Closing an energy window from both sides: 9 electrons in 8 orbitals of HS···CH₃···H with C 2.50 Å from S and 1.30 Å from H7

The reacting complex HS···CH₃···H, with C 2.50 Å from S and 1.30 Å from H7, in a straight line. Its heavy atoms lie in the xy plane. Bond lengths in Å: C–H3, C–H4 1.08. We keep 9 electrons in 8 localized ROHF/cc-pVDZ orbitals of the doublet, and freeze the other 18. Filled in the mean field: 1 = σ(C–H3), 2 = σ(C–H4), 3 = σ(C–H7), 4 = pz(S). Half filled: 5 = p(S). Empty: 6 = σ*(C–H7), 7 = σ*(C–H3), 8 = σ*(C–H4).

H = Σ h_pq E_pq + ½ Σ (pq|rs)(E_pq E_rs − δ_qr E_ps), where E_pq = a_p†a_q + b_p†b_q, and a and b annihilate up and down electrons. Our bounds are for this finite model, defined by these rounded integrals, with h_pq = h_qp, (pq|rs) = (qp|rs) = (rs|pq) and all others zero. Repulsion integrals under 15 were replaced by their mean field. All energies are in millihartree.
h11 = −3575, h22 = −3575, h33 = −3166, h44 = −2394, h55 = −2500, h66 = −2695, h77 = −2683, h88 = −2683, h12 = −138, h13 = −137, h14 = 17, h15 = −22, h16 = −47, h17 = −317, h18 = −60, h23 = −137, h24 = −17, h25 = −22, h26 = −47, h27 = −60, h28 = −317, h35 = −65, h36 = −454, h37 = −52, h38 = −52, h56 = 11, h57 = 2, h58 = 2, h67 = 52, h68 = 52, h78 = −14
(11|11) = 694, (11|22) = 401, (11|33) = 391, (11|44) = 206, (11|55) = 231, (11|66) = 419, (11|77) = 633, (11|88) = 409, (22|22) = 694, (22|33) = 391, (22|44) = 206, (22|55) = 231, (22|66) = 419, (22|77) = 409, (22|88) = 633, (33|33) = 579, (33|44) = 165, (33|55) = 194, (33|66) = 558, (33|77) = 389, (33|88) = 389, (44|44) = 467, (44|55) = 411, (44|66) = 173, (44|77) = 198, (44|88) = 198, (55|55) = 457, (55|66) = 204, (55|77) = 220, (55|88) = 220, (66|66) = 586, (66|77) = 420, (66|88) = 420, (77|77) = 632, (77|88) = 416, (88|88) = 632
(12|12) = 16, (13|13) = 19, (16|16) = 22, (17|17) = 150, (18|18) = 20, (23|23) = 19, (26|26) = 22, (27|27) = 20, (28|28) = 150, (35|35) = 20, (36|36) = 149, (45|45) = 25, (67|67) = 20, (68|68) = 20, (78|78) = 21
(11|12) = 15, (11|13) = 18, (11|15) = 44, (11|27) = 30, (11|28) = 94, (11|36) = 104, (11|37) = 17, (11|68) = −16, (22|12) = 15, (22|17) = 94, (22|18) = 30, (22|23) = 18, (22|25) = 44, (22|36) = 104, (22|38) = 17, (22|67) = −16, (33|13) = 29, (33|15) = 15, (33|16) = 23, (33|17) = 71, (33|23) = 29, (33|25) = 15, (33|26) = 23, (33|28) = 71, (33|35) = −62, (33|37) = 18, (33|38) = 18, (33|56) = 40, (33|78) = −16, (44|15) = −17, (44|25) = −17, (44|35) = 42, (44|36) = 24, (44|56) = −35, (55|15) = −19, (55|25) = −19, (55|35) = 44, (55|36) = 25, (55|56) = −38, (66|13) = 21, (66|15) = 18, (66|16) = 17, (66|17) = 93, (66|23) = 21, (66|25) = 18, (66|26) = 17, (66|28) = 93, (66|35) = −56, (66|56) = 37, (66|78) = −17, (77|15) = 39, (77|25) = 15, (77|27) = 22, (77|28) = 98, (77|35) = −15, (77|36) = 107, (88|15) = 15, (88|17) = 98, (88|18) = 22, (88|25) = 39, (88|35) = −15, (88|36) = 107
(12|18) = 15, (12|27) = 15, (13|16) = 19, (13|67) = 16, (16|67) = 19, (17|28) = 37, (17|36) = 44, (17|57) = 15, (18|78) = 17, (23|26) = 19, (23|68) = 16, (26|68) = 19, (27|78) = 17, (28|36) = 44, (28|58) = 15, (35|36) = 20, (36|56) = −26, (37|67) = 16, (38|68) = 16

We want a narrow window on the energy E of the lowest doublet. Is the lower bound or the trial state more at fault? The variational 2-RDM (two-electron reduced density matrix) lower bound, or bootstrap, is a semidefinite program. Its unknowns are the one- and two-body moments (expectation values), and it minimizes ⟨H⟩ under conditions that the true state meets. The moments that it finds, the minimizer, need not be those of any state. They can be taken real, and averaged over spin rotations. For an open shell, averaging over rotations makes the program smaller but the bound weaker. We start with the sum rules ⟨N⟩ = 9, ⟨E_pq N⟩ = 9⟨E_pq⟩ and ⟨S²⟩ = ¾, and with ⟨O†O⟩ ≥ 0 for every O that removes two electrons (the P condition), adds two (Q) or moves one (G). At each step we try further conditions, going on to larger ones, up to a limit, if none gains much. We shortlist them by their results, and from that list keep the cheapest that gains at least three quarters as much as the best. We then try some larger trial states, and take the smallest that would gain more than that condition did. As if full CI were out of reach, we allow at most 1999 coefficients.

For orbital 1, say, α1 = a1†a1, β1 = b1†b1, α1′ = 1 − α1, n1 = E11, m1 = 2 − n1, q1 = n1 − 1, S1 is its spin, and z1, s1 and d1 project on zero, single and double occupation. A configuration lists the number of electrons in each orbital. The upper bound comes from a cheap configuration-interaction (CI) trial state, here CI in the configurations 22221000, 22021200, 02221020, 20221002, 12121110, 21121101, 11221011 and 22120200, at −16516.039. Its main configurations, with their weights rounded down, are 22221000 97.0%, 22021200 1.2%, 02221020 0.65%, 20221002 0.65%, 12121110 0.14%, 21121101 0.14%. We start from the minimizer's likeliest configuration, and add others, now and later, in order of their gains in perturbation theory. Numbers are computed in floating point unless they are called proved. Proved bounds are rounded outwards. Unproved energies and gains can be off by 1 in their last digit, as we round them so that they add up. Working uses the printed numbers, an expectation value given without working uses the unrounded moments, and a 0 may be a small number rounded.

Step 1. P, Q and G give −16525.224, which leaves a gap of 9.185. We show a few of the moments, rounded, in units of 10⁻⁴. We mostly pick ones that differ a lot from the trial state's, or that a test below depends on.
moment | meaning | trial state | minimizer
d6 | σ*(C–H7) doubly occupied | 131 | 182
d7 | σ*(C–H3) doubly occupied | 65 | 94
s5 | p(S) singly occupied | 9994 | 9924
S5·S6 | spin correlation of p(S) and σ*(C–H7) | 0 | −75
S5·S7 | spin correlation of p(S) and σ*(C–H3) | 0 | 25
E71² | a pair from σ(C–H3) to σ*(C–H3) | −1589 | −1838
E82² | a pair from σ(C–H4) to σ*(C–H4) | −1589 | −1838
Against the trial state, the minimizer changes the terms of H that move no electrons by +18.61. Among the others, it saves most on moving a pair from σ(C–H3) to σ*(C–H3) (−3.73), then a pair from σ(C–H4) to σ*(C–H4) (−3.73), then a pair from σ(C–H7) to σ*(C–H7) (−3.64).

Erdahl's T1 condition is ⟨O†O + OO†⟩ ≥ 0 for any sum O of products of three annihilators. The three-body terms cancel. T2 is like T1, but for products of a creator followed by two annihilators. The negative eigenvalues of the whole T1 matrix, over spin orbitals, add up to −1816 in those units, with most weight on products of the orbitals 356 (11%), 127 (4%), 128 (4%) and 136 (4%). Those of T2 add up to −7907, led by 6†56 (3%), 6†36 (3%), 5†36 (2%) and 6†17 (2%).

To find the numbered tests, we scan thousands of simple inequalities at the minimizer, and pick a few that it breaks, favouring short ones with a large estimated gain.

(1) W = 3 S3·S6 + S5·S6 vanishes unless σ*(C–H7) has an unpaired electron. If only orbital 3 has one too, W ≥ −9/4, and if only 5 has, W ≥ −¾. If both have, W is 1 in the quartet and −1 ± ½√7 in the doublets. So, rounding down, W ≥ −(19/8) s6.
⟨(19/8) s6 + 3 S3·S6 + S5·S6⟩ = (19/8)(28) + 3(−23) + (−75) = −77.5, which is impossible. The trial state gives 4.4.

(2) The spin of p(S) can couple to σ*(C–H3) only while that holds one electron, and S5·S7 is −¾ in a singlet and ¼ in a triplet. So S5·S7 ≤ ¼ s7.
⟨¼ s7 − S5·S7⟩ = ¼(26) − 25 = −18.5, which is impossible. The trial state gives 5.6. Mixing in 18.5/24.1 ≈ 77% of the trial state would repair it, so alone it can close at most that much of the gap.

T2′ extends T2 by letting each of its two squares add its own single annihilators, on any of the same orbitals, to O. Braces limit O to some orbitals. Three sets in braces give the orbitals for each of O's three factors. Doublet or quartet limits O to that spin. We can ask that a few orbitals have a positive reduced density matrix, with only the electron numbers and spins that the other orbitals can complete. Its higher moments are new unknowns, shared with any other condition on those orbitals.
A condition's cost is its number of Lagrange multipliers: one for an equation or inequality, and r(r + 1)/2 for each spin block with r rows, which makes 6304 for P, Q and G. Its least eigenvalue is that of its matrix at the current minimizer, in the moments' units, with a row for each distinct product of operators. Its gain is the rise in the bound when we add it and solve again. A density matrix has a row for each allowed state. Higher moments are chosen to make the least eigenvalue as large as possible, even where kept conditions share them.
To search for good orbitals for a type of condition, we estimate the gains of many choices, solve with up to three of the most promising, and list the best. Other candidates may just take the orbitals of a numbered test. In all we solve with 12 conditions, and list 8.
condition | cost | least eigenvalue | gain
(2) alone | 1 | – | 0.028
(2) for every choice of orbitals | 56 | – | 0.090
density matrix of {3,5,6} | 105 | −4.6 | 0.489
(1) for every choice of orbitals | 336 | – | 0.082
T2′ on {3,5,6,7}†{6}{1,3} | 387 | −30 | 0.281
T2′ on {3,5,6} | 606 | −48 | 0.438
T1 on {3,5}{6,7,8}{1,2,3,5,6} | 1271 | −56 | 1.084
quartet T2 on {2,3,5,6,7}†{1,3,6,8}{2,3,6,8} | 1275 | −30 | 0.737
We keep T1 on {3,5}{6,7,8}{1,2,3,5,6}, and the gap falls to 8.101.

We can also lower the upper bound. The trial state has 20 coefficients, one for each spin-adapted configuration, and we try some with more.
trial state | coefficients | fall in energy
the same CI with 22022100, 02021220 and 20021202 added | 23 | 1.347
the same CI with 22022100, 02021220, 20021202, 00221022, 12220020, 21220002, 20221200 and 02221200 added | 28 | 2.263
CI with a fixed number of electrons in each group of orbitals (2 in {1,7}, 2 in {2,8}, 2 in {3,6}, 3 in {4,5}) | 152 | 0.378
multireference CISD (up to two electrons moved from 22221000 or 22021200) | 470 | 3.507
We move to the same CI with 22022100, 02021220 and 20021202 added, at −16517.386, and the gap falls to 6.754.

Step 2.
moment | meaning | trial state | minimizer
m1n6 | holes in σ(C–H3) times electrons in σ*(C–H7) | 20 | 139
m2n6 | holes in σ(C–H4) times electrons in σ*(C–H7) | 20 | 139
m2n8 | holes in σ(C–H4) times electrons in σ*(C–H4) | 293 | 386
S4·S6 | spin correlation of pz(S) and σ*(C–H7) | 0 | 6
E71² | a pair from σ(C–H3) to σ*(C–H3) | −1628 | −1803

The negative eigenvalues of T1 add up to −948, led by 167 (6%), 268 (6%), 127 (5%) and 128 (5%). Those of T2 add up to −5220, led by 6†36 (3%), 7†17 (2%), 8†28 (2%) and 1†17 (2%).

(3) While pz(S) holds one electron, the other orbitals have spin 0 or 1, to make ½ in all. Then S4·S = ½(S² + S4² − (S − S4)²) is ¾ or −¼. So S4·S ≤ ¾ s4.
⟨S4·S⟩ = ⟨¾ s4 + S1·S4 + S2·S4 + S3·S4 + S4·S5 + S4·S6 + S4·S7 + S4·S8⟩ = ¾(29) + 1 + 1 + 1 + 0 + 6 + 2 + 2 ≈ 35
⟨¾ s4 − S4·S⟩ = ¾(29) − 35 = −13.25, which is impossible. The trial state gives 0.

(4) This tests the amplitude for moving a pair from σ(C–H3) to σ(C–H4) with the T1 operators u = a2b2a8, v = a1b1a8 and w = a3b3a8, writing (u,v) for ⟨u†v + vu†⟩.
(u,u) = ⟨α2β2α8 + α2′β2′α8′⟩ = ⟨α8 + α2′β2′ − α2′α8 − β2′α8⟩ = 104 + 93 − 101 − 92 = 4
(v,v) = ⟨α1β1α8 + α1′β1′α8′⟩ = ⟨α8 + α1′β1′ − α1′α8 − β1′α8⟩ = 104 + 93 − 29 − 27 = 141
(w,w) = ⟨α3β3α8 + α3′β3′α8′⟩ = ⟨α8 + α3′β3′ − α3′α8 − β3′α8⟩ = 104 + 165 − 30 − 31 = 208
(u,v) = ⟨a2†b2†b1a1⟩ = 40
(u,w) = ⟨a3†b3†b2a2⟩ = 17
(v,w) = ⟨a3†b3†b1a1⟩ = 17
For O = 13u − 3v − w, (O,O) = 169(4) + 9(141) + 208 − 78(40) − 26(17) + 6(17) = −1307, which is impossible. The trial state gives 1493.

We solve with 11 conditions, and list 8.
condition | cost | least eigenvalue | gain
(3) alone | 1 | – | 0.050
(4) with any coefficients | 6 | −7.6 | 0.143
(3) for every choice of orbitals | 8 | – | 0.050
quartet T2 on {1,2,3,7,8}†{1,7,8}{2,7,8} | 465 | −12 | 0.365
T2′ on {1,2,8} | 606 | −7.6 | 0.171
T1 on {1,2,6,7,8} | 875 | −15 | 0.642
quartet T2 on {2,3,5,6,7}†{1,3,6,8}{2,3,6,8} | 1275 | −15 | 0.316
T1 on {1,2}{3,6,7,8}{1,2,3,6,7,8} | 1312 | −19 | 0.787
We keep T1 on {1,2,6,7,8}, and the gap falls to 6.112.

trial state | coefficients | fall in energy
the same CI with 00221022, 12220020 and 21220002 added | 26 | 0.572
the same CI with 00221022, 12220020, 21220002, 20221200, 02221200, 21121200, 12121200, 20221020 and 02221002 added | 34 | 1.435
CISD (up to two electrons moved from 22221000) | 278 | 1.277
CI with at most three singly occupied orbitals | 1400 | −5.078
We move to the same CI with 00221022, 12220020, 21220002, 20221200, 02221200, 21121200, 12121200, 20221020 and 02221002 added, at −16518.821, and the gap falls to 4.677.

Step 3. The unit is now 10⁻⁵.
moment | meaning | trial state | minimizer
q5 | excess electrons in p(S) | −29 | 381
z2 | σ(C–H4) empty | 704 | 912
m1n6 | holes in σ(C–H3) times electrons in σ*(C–H7) | 258 | 1440
m2n8 | holes in σ(C–H4) times electrons in σ*(C–H4) | 3009 | 3736
E71² | a pair from σ(C–H3) to σ*(C–H3) | −16501 | −17920
Against the trial state, the minimizer changes the terms of H that move no electrons by +11.15. Among the others, it saves most on moving a pair from σ(C–H3) to σ*(C–H3) (−2.13), then a pair from σ(C–H4) to σ*(C–H4) (−2.13), then a pair from σ(C–H7) to σ*(C–H7) (−1.32).

The negative eigenvalues of T1 add up to −8509, led by 167 (6%), 268 (6%), 127 (5%) and 128 (5%). Those of T2 add up to −44213, led by 6†36 (3%), 7†17 (2%), 8†28 (2%) and 1†17 (2%).

(5) This tests the amplitude for moving two electrons from σ(C–H4) and σ*(C–H7) to σ(C–H7) and σ*(C–H4) with the T2 operators u = b2†a2a6, v = b2†a2a8 and w = b2†a3a8.
(u,u) = ⟨α2β2′α6 + α2′β2α6′⟩ = ⟨α2′ − α2′β2′ − α2′α6 + β2′α6⟩ = 1052 − 912 − 349 + 371 = 162
(v,v) = ⟨α2β2′α8 + α2′β2α8′⟩ = ⟨α2′ − α2′β2′ − α2′α8 + β2′α8⟩ = 1052 − 912 − 991 + 877 = 26
(w,w) = ⟨β2′α3α8 + β2α3′α8′⟩ = ⟨α3′ − β2′α3′ + β2′α8 − α3′α8⟩ = 1907 − 354 + 877 − 314 = 2116
(u,v) = ⟨−a8†a6α2′ + a8†a6β2′⟩ = −(−77) + (−76) = 1
(u,w) = ⟨a3†a8†a6a2⟩ = −617
(v,w) = ⟨−a3†a2 + a3†a2β2′ + a3†a2α8⟩ = −244 + 79 + 55 = −110
For O = 3u + 2v + w, (O,O) = 9(162) + 4(26) + 2116 + 12(1) + 6(−617) + 4(−110) = −452, which is impossible. The trial state gives 519. So alone it can close at most 452/971 ≈ 47% of the gap.

(6) This tests the amplitude for moving an electron from σ(C–H4) to p(S) with the T1 operators u = a2b2a8, v = a2b5a8 and w = a1b1a8.
(u,u) = ⟨α2β2α8 + α2′β2′α8′⟩ = ⟨α8 + α2′β2′ − α2′α8 − β2′α8⟩ = 1024 + 912 − 991 − 877 = 68
(v,v) = ⟨α2β5α8 + α2′β5′α8′⟩ = ⟨α2′ − α2′β5 − α2′α8 + β5α8⟩ = 1052 − 598 − 991 + 575 = 38
(w,w) = ⟨α1β1α8 + α1′β1′α8′⟩ = ⟨α8 + α1′β1′ − α1′α8 − β1′α8⟩ = 1024 + 912 − 260 − 250 = 1426
(u,v) = ⟨−b5†b2α2′ + b5†b2α8⟩ = −(−35) + (−102) = −67
(u,w) = ⟨a2†b2†b1a1⟩ = 213
(v,w) = ⟨a2†b5†b1a1⟩ = −5
For O = 7u + 7v − w, (O,O) = 49(68) + 49(38) + 1426 + 98(−67) − 14(213) − 14(−5) = −2858, which is impossible. The trial state gives 1249. So alone it can close at most 2858/4107 ≈ 70% of the gap.

We solve with 12 conditions, and list 8.
condition | cost | least eigenvalue | gain
(6) alone | 1 | – | 0.012
(5) alone | 1 | – | 0.020
T1 on {8}{1,2}{1,2,5} | 42 | −50 | 0.028
T2′ on {3,5,6} | 606 | −89 | 0.069
T1 on {1,2,3,6,7} | 875 | −145 | 0.245
density matrix of {2,3,6,8} | 944 | −5.7 | 0.434
T1 on {1,2}{3,6,7,8}{1,2,3,6,7,8} | 1312 | −180 | 0.278
T2′ on {1,3,6,7}†{3,7}{1,3,6,7} | 1806 | −196 | 0.219
We keep the density matrix of {2,3,6,8}, and the gap falls to 4.243.

trial state | coefficients | fall in energy
the same CI with 11221020, 11221002, 12121020 and 21121002 added | 42 | 0.425
multireference CISD (up to two electrons moved from 22221000 or 22021200) | 470 | 0.725
CISDT (up to three electrons moved from 22221000) | 984 | −0.113
CISDTQ (up to four electrons moved from 22221000) | 1835 | 1.215
We move to multireference CISD (up to two electrons moved from 22221000 or 22021200), at −16519.546, and the gap falls to 3.518.

Step 4. The unit is now 10⁻⁴.
moment | meaning | trial state | minimizer
d6 | σ*(C–H7) doubly occupied | 151 | 168
m1n6 | holes in σ(C–H3) times electrons in σ*(C–H7) | 28 | 135
n6n7 | electrons in σ*(C–H7) times electrons in σ*(C–H3) | 22 | 123
E71² | a pair from σ(C–H3) to σ*(C–H3) | −1654 | −1790
E53E63 | electrons from σ(C–H7) to p(S) and from σ(C–H7) to σ*(C–H7) | −257 | −336

The negative eigenvalues of T1 add up to −612, led by 167 (8%), 127 (6%), 128 (6%) and 178 (4%). Those of T2 add up to −3186, led by 6†36 (3%), 1†17 (3%), 7†17 (3%) and 3†17 (2%).

(7) This tests the amplitude for moving two electrons from σ(C–H7) to p(S) and σ*(C–H7) with the T2 operators u = b6†a3a6, v = b6†a5a6 and w = b3†a5a6.
(u,u) = ⟨α3α6β6′ + α3′α6′β6⟩ = ⟨α6 − α3′α6 + α3′β6 − α6β6⟩ = 188 − 179 + 163 − 168 = 4
(v,v) = ⟨α5α6β6′ + α5′α6′β6⟩ = ⟨β6 + α5α6 − α5β6 − α6β6⟩ = 188 + 93 − 98 − 168 = 15
(w,w) = ⟨β3′α5α6 + β3α5′α6′⟩ = ⟨1 − β3′ − α5 − α6 + β3′α5 + β3′α6 + α5α6⟩ = 10000 − 187 − 5018 − 188 + 100 + 163 + 93 = 4963
(u,v) = ⟨a5†a3α6 − a5†a3β6⟩ = 16 − 20 = −4
(u,w) = ⟨−a5†b6†b3a3⟩ = 168
(v,w) = ⟨b6†b3 − b6†b3α5 − b6†b3α6⟩ = 22 − (−41) − (−4) = 67
For O = 20u + 7v − w, (O,O) = 400(4) + 49(15) + 4963 + 280(−4) − 40(168) − 14(67) = −1480, which is impossible. The trial state gives 2200.

We solve with 10 conditions, and list 7.
condition | cost | least eigenvalue | gain
density matrix of {3,5,6} | 105 | −0.82 | 0.116
(7) for every choice of orbitals | 336 | – | 0.015
T2′ on {3,5,6} | 606 | −8.7 | 0.087
T1 on {1,2}{3,6,7,8}{1,2,3,6,7,8} | 1312 | −11 | 0.163
T1 on {1,2,3}{6,7,8}{1,2,5,6,7} | 2589 | −16 | 0.464
T2′ on {1,3,5,6,7}†{1,3}{1,3,6,7} | 2810 | −21 | 0.390
quartet T2 on {1,2,3,6,7}†{1,3,6,7,8}{2,3,6,7,8} | 2850 | −15 | 0.363
We keep T1 on {1,2,3}{6,7,8}{1,2,5,6,7}, and the gap falls to 3.054.

trial state | coefficients | fall in energy
the same CI with 00221022, 01121121 and 10121112 added | 481 | 0.375
the same CI with 00221022, 01121121, 10121112, 02120220, 20120202, 02022120, 20022102, 00221220 and 00221202 added | 487 | 0.439
multireference CISD (up to two electrons moved from 22221000, 22021200 or 02221020) | 657 | 0.346
CISDTQ (up to four electrons moved from 22221000) | 1835 | 0.490
We move to CISDTQ (up to four electrons moved from 22221000), at −16520.036, and the gap falls to 2.564.

Step 5.
moment | meaning | trial state | minimizer
d6 | σ*(C–H7) doubly occupied | 152 | 166
q5 | excess electrons in p(S) | −1 | 32
n6n7 | electrons in σ*(C–H7) times electrons in σ*(C–H3) | 24 | 107
E71² | a pair from σ(C–H3) to σ*(C–H3) | −1692 | −1771
E53E63 | electrons from σ(C–H7) to p(S) and from σ(C–H7) to σ*(C–H7) | −269 | −352
Against the trial state, the minimizer changes the terms of H that move no electrons by +5.88. Among the others, it saves most on moving a pair from σ(C–H3) to σ*(C–H3) (−1.18), then a pair from σ(C–H4) to σ*(C–H4) (−0.92), then an electron from σ(C–H7) to p(S) (−0.64).

The negative eigenvalues of T1 add up to −358, led by 178 (6%), 278 (6%), 167 (5%) and 336 (4%). Those of T2 add up to −2176, led by 6†36 (4%), 1†17 (3%), 7†17 (3%) and 3†36 (3%).

(8) This tests the amplitude for moving two electrons from σ(C–H7) to p(S) and σ*(C–H7) with the T2 operators u = b6†a3a6, v = b7†a3a7 and w = b3†a5a6.
(u,u) = ⟨α3α6β6′ + α3′α6′β6⟩ = ⟨α6 − α3′α6 + α3′β6 − α6β6⟩ = 186 − 178 + 162 − 166 = 4
(v,v) = ⟨α3α7β7′ + α3′α7′β7⟩ = ⟨α7 − α3′α7 + α3′β7 − α7β7⟩ = 100 − 24 + 27 − 85 = 18
(w,w) = ⟨β3′α5α6 + β3α5′α6′⟩ = ⟨1 − β3′ − α5 − α6 + β3′α5 + β3′α6 + α5α6⟩ = 10000 − 185 − 5016 − 186 + 99 + 162 + 94 = 4968
(u,v) = ⟨−a6†b7†b6a7⟩ = −4
(u,w) = ⟨−a5†b6†b3a3⟩ = 176
(v,w) = 0
For O = 20u + 4v − w, (O,O) = 400(4) + 16(18) + 4968 + 160(−4) − 40(176) − 8(0) = −824, which is impossible. The trial state gives 1594. So alone it can close at most 824/2418 ≈ 34% of the gap.

We solve with 11 conditions, and list 7.
condition | cost | least eigenvalue | gain
(8) alone | 1 | – | 0.012
T2 on {3,6,7}†{3,5}{6,7} | 378 | −4.9 | 0.065
T1 on {1,2,3,6}{1,3,6,7}{1,2,5,6,7} | 2226 | −13 | 0.378
T1 on {1,2,3,5,6,8} | 2695 | −9.1 | 0.268
T2′ on {1,3,5,6,7}†{1,3}{1,3,6,7} | 2810 | −19 | 0.240
T2′ on {1,3,5,6} | 2928 | −31 | 0.293
quartet T2 on {1,2,3,5,6,7}†{1,3,6,7}{2,3,5,6,7} | 3570 | −14 | 0.465
We keep T1 on {1,2,3,6}{1,3,6,7}{1,2,5,6,7}, and the gap falls to 2.186.

trial state | coefficients | fall in energy
the same CI with 00021222, 00120222 and 00022122 added | 1838 | 0.008
the same CI with 00021222, 00120222, 00022122, 01021221, 10021212, 01022121, 10022112, 01120221 and 10120212 added | 1850 | 0.009
The condition gained more, so the trial state stays.

We stop here, at our limit of five steps.

These five additions cost 7905. Leaving out each addition in turn would lose 0.003, 0.039, 0.265, 0.208 and 0.378. For comparison, with the last trial state, P, Q and G would leave 1.676 with all of T1 at a cost of 15792, or 0.185 with all of T2′ at a cost of 164856.

For the member of the multiplet with Sz = S, which S₊ annihilates, instead of the average over rotations, P, Q and G alone would cost 18200 and leave an energy gap of 3.676.

For the conditions that we kept, the Lagrange multipliers write H as a constant plus terms with nonnegative expectation values (a sum-of-squares certificate, too long to print). Rounding them and the trial state, checking in exact arithmetic and rounding the result outwards proves −16522.223 ≤ E ≤ −16520.036.
Evaluating the certificate in the trial state shows where the remaining gap is, rounded so as to add up: 0.085 in P, 0.280 in Q, 0.859 in G, 0.067 in T1 on {3,5}{6,7,8}{1,2,3,5,6}, 0.073 in T1 on {1,2,6,7,8}, 0.143 in the density matrix of {2,3,6,8}, 0.411 in T1 on {1,2,3}{6,7,8}{1,2,5,6,7} and 0.268 in T1 on {1,2,3,6}{1,3,6,7}{1,2,5,6,7}. Full CI, which is affordable here, gives −16520.046, so 0.010 of the gap is the trial state's own error.